Local energies for Rydberg atoms with blockade on a graph of six sites and nine bonds

The bonds ⟨ij⟩ are 1–2, 1–3, 2–3, 2–4, 3–4, 3–5, 3–6, 4–5, 4–6. Each atom is 0 or 1 (excited, at energy δ), and bonded atoms are never both excited. Each allowed flip has amplitude −g. Enclose the lowest eigenvalue E₀ for
  (a) g = 3 on sites 1, 2, 1 on sites 3, 4 and 2 elsewhere; δ = 1 on sites 1, 3, 4 and 2 elsewhere
  (b) g = 3; δ = 1

Bounds are rounded outwards (lower ones down, upper ones up). Percentages come from the rounded numbers as printed.

(a) No off-diagonal element is positive, so by Perron–Frobenius some ground state is nonnegative and has every symmetry. Up to the site permutation (5 6), the amplitudes (with their weights) are ψ₁ on 000000 (1), ψ₂ on 100000 (1), ψ₃ on 010000 (1), ψ₄ on 001000 (1), ψ₅ on 000100 (1), ψ₆ on 000010 (2), ψ₇ on 100100 (1), ψ₈ on 100010 (2), ψ₉ on 010010 (2), ψ₁₀ on 000011 (1), ψ₁₁ on 100011 (1), ψ₁₂ on 010011 (1). The weight w counts the configurations that share an amplitude. H is symmetric for the squared norm Σ wψ², and ⟨H⟩ = Σ wψ(Hψ)/Σ wψ². On the amplitudes, H acts as
  (Hψ)₁ = −3ψ₂ − 3ψ₃ − ψ₄ − ψ₅ − 4ψ₆
  (Hψ)₂ = −3ψ₁ + ψ₂ − ψ₇ − 4ψ₈
  (Hψ)₃ = −3ψ₁ + 2ψ₃ − 4ψ₉
  (Hψ)₄ = −ψ₁ + ψ₄
  (Hψ)₅ = −ψ₁ + ψ₅ − 3ψ₇
  (Hψ)₆ = −2ψ₁ + 2ψ₆ − 3ψ₈ − 3ψ₉ − 2ψ₁₀
  (Hψ)₇ = −ψ₂ − 3ψ₅ + 2ψ₇
  (Hψ)₈ = −2ψ₂ − 3ψ₆ + 3ψ₈ − 2ψ₁₁
  (Hψ)₉ = −2ψ₃ − 3ψ₆ + 4ψ₉ − 2ψ₁₂
  (Hψ)₁₀ = −4ψ₆ + 4ψ₁₀ − 3ψ₁₁ − 3ψ₁₂
  (Hψ)₁₁ = −4ψ₈ − 3ψ₁₀ + 5ψ₁₁
  (Hψ)₁₂ = −4ψ₉ − 3ψ₁₀ + 6ψ₁₂
The row sums are −12, −7, −5, 0, −3, −8, −2, −4, −3, −6, −2, −1, so E₀ ≥ −12 (Gershgorin).

For any positive ψ, the lowest level is a weighted average of the entry-by-entry ratios Hψ/ψ, as the overlap of ψ with that nonnegative ground state shows. So the least ratio is a lower bound (Barta), while ⟨H⟩ is an upper bound. ψ = (6, 4, 3, 1, 2, 4, 2, 3, 2, 3, 2, 2) gives Hψ = (−40, −28, −20, −5, −10, −25, −6, −15, −14, −16, −11, −5), with ratios of about −6.67, −7, −6.67, −5, −5, −6.25, −3, −5, −7, −5.33, −5.5, −2.5. The least gives E₀ ≥ −7, and ⟨H⟩ = (−240 − 112 − 60 − 5 − 20 − 200 − 12 − 90 − 56 − 48 − 22 − 10)/(36 + 16 + 9 + 1 + 4 + 32 + 4 + 18 + 8 + 9 + 4 + 4) = −175/29 ≤ −6.0344.

ψ = (20, 13, 11, 3, 4, 12, 3, 8, 7, 8, 5, 5) gives Hψ = (−127, −82, −66, −17, −25, −77, −19, −48, −40, −46, −31, −22), with ratios of about −6.35, −6.31, −6, −5.67, −6.25, −6.42, −6.33, −6, −5.71, −5.75, −6.2, −4.4. The least gives E₀ ≥ −77/12 ≥ −6.4167, and ⟨H⟩ = (−2540 − 1066 − 726 − 51 − 100 − 1848 − 57 − 768 − 560 − 368 − 155 − 110)/(400 + 169 + 121 + 9 + 16 + 288 + 9 + 128 + 98 + 64 + 25 + 25) = −8349/1352 ≤ −6.1752.

Hence −6.4167 ≤ E₀ ≤ −6.1752, a gap of 3.9% of the trial energy's depth below the best unsymmetrized configuration (at 0). Numerically (uncertified) E₀ ≈ −6.1905, so the lower bound has 94% of the slack.

(b) Now
  (Hψ)₁ = −3ψ₂ − 3ψ₃ − 3ψ₄ − 3ψ₅ − 6ψ₆
  (Hψ)₂ = −3ψ₁ + ψ₂ − 3ψ₇ − 6ψ₈
  (Hψ)₃ = −3ψ₁ + ψ₃ − 6ψ₉
  (Hψ)₄ = −3ψ₁ + ψ₄
  (Hψ)₅ = −3ψ₁ + ψ₅ − 3ψ₇
  (Hψ)₆ = −3ψ₁ + ψ₆ − 3ψ₈ − 3ψ₉ − 3ψ₁₀
  (Hψ)₇ = −3ψ₂ − 3ψ₅ + 2ψ₇
  (Hψ)₈ = −3ψ₂ − 3ψ₆ + 2ψ₈ − 3ψ₁₁
  (Hψ)₉ = −3ψ₃ − 3ψ₆ + 2ψ₉ − 3ψ₁₂
  (Hψ)₁₀ = −6ψ₆ + 2ψ₁₀ − 3ψ₁₁ − 3ψ₁₂
  (Hψ)₁₁ = −6ψ₈ − 3ψ₁₀ + 3ψ₁₁
  (Hψ)₁₂ = −6ψ₉ − 3ψ₁₀ + 3ψ₁₂
The row sums are −18, −11, −8, −2, −5, −11, −4, −7, −7, −10, −6, −6, so E₀ ≥ −18.

ψ = (6, 4, 4, 2, 3, 4, 2, 3, 3, 3, 2, 2) gives Hψ = (−63, −38, −32, −16, −21, −41, −17, −24, −24, −30, −21, −21), with ratios −10.5, −9.5, −8, −8, −7, −10.25, −8.5, −8, −8, −10, −10.5, −10.5. The least gives E₀ ≥ −21/2 = −10.5, and ⟨H⟩ = (−378 − 152 − 128 − 32 − 63 − 328 − 34 − 144 − 144 − 90 − 42 − 42)/(36 + 16 + 16 + 4 + 9 + 32 + 4 + 18 + 18 + 9 + 4 + 4) = −1577/170 ≤ −9.2764.

ψ = (16, 10, 9, 5, 6, 11, 5, 7, 7, 9, 6, 6) gives Hψ = (−156, −95, −81, −43, −57, −106, −38, −67, −64, −84, −51, −51), with ratios of about −9.75, −9.5, −9, −8.6, −9.5, −9.64, −7.6, −9.57, −9.14, −9.33, −8.5, −8.5. The least gives E₀ ≥ −39/4 = −9.75, and ⟨H⟩ = (−2496 − 950 − 729 − 215 − 342 − 2332 − 190 − 938 − 896 − 756 − 306 − 306)/(256 + 100 + 81 + 25 + 36 + 242 + 25 + 98 + 98 + 81 + 36 + 36) = −5228/557 ≤ −9.3859.

Hence −9.75 ≤ E₀ ≤ −9.3859, a gap of 3.9% of the trial energy's depth below the best unsymmetrized configuration (at 0). Numerically E₀ ≈ −9.4055, so the lower bound has 95% of the slack.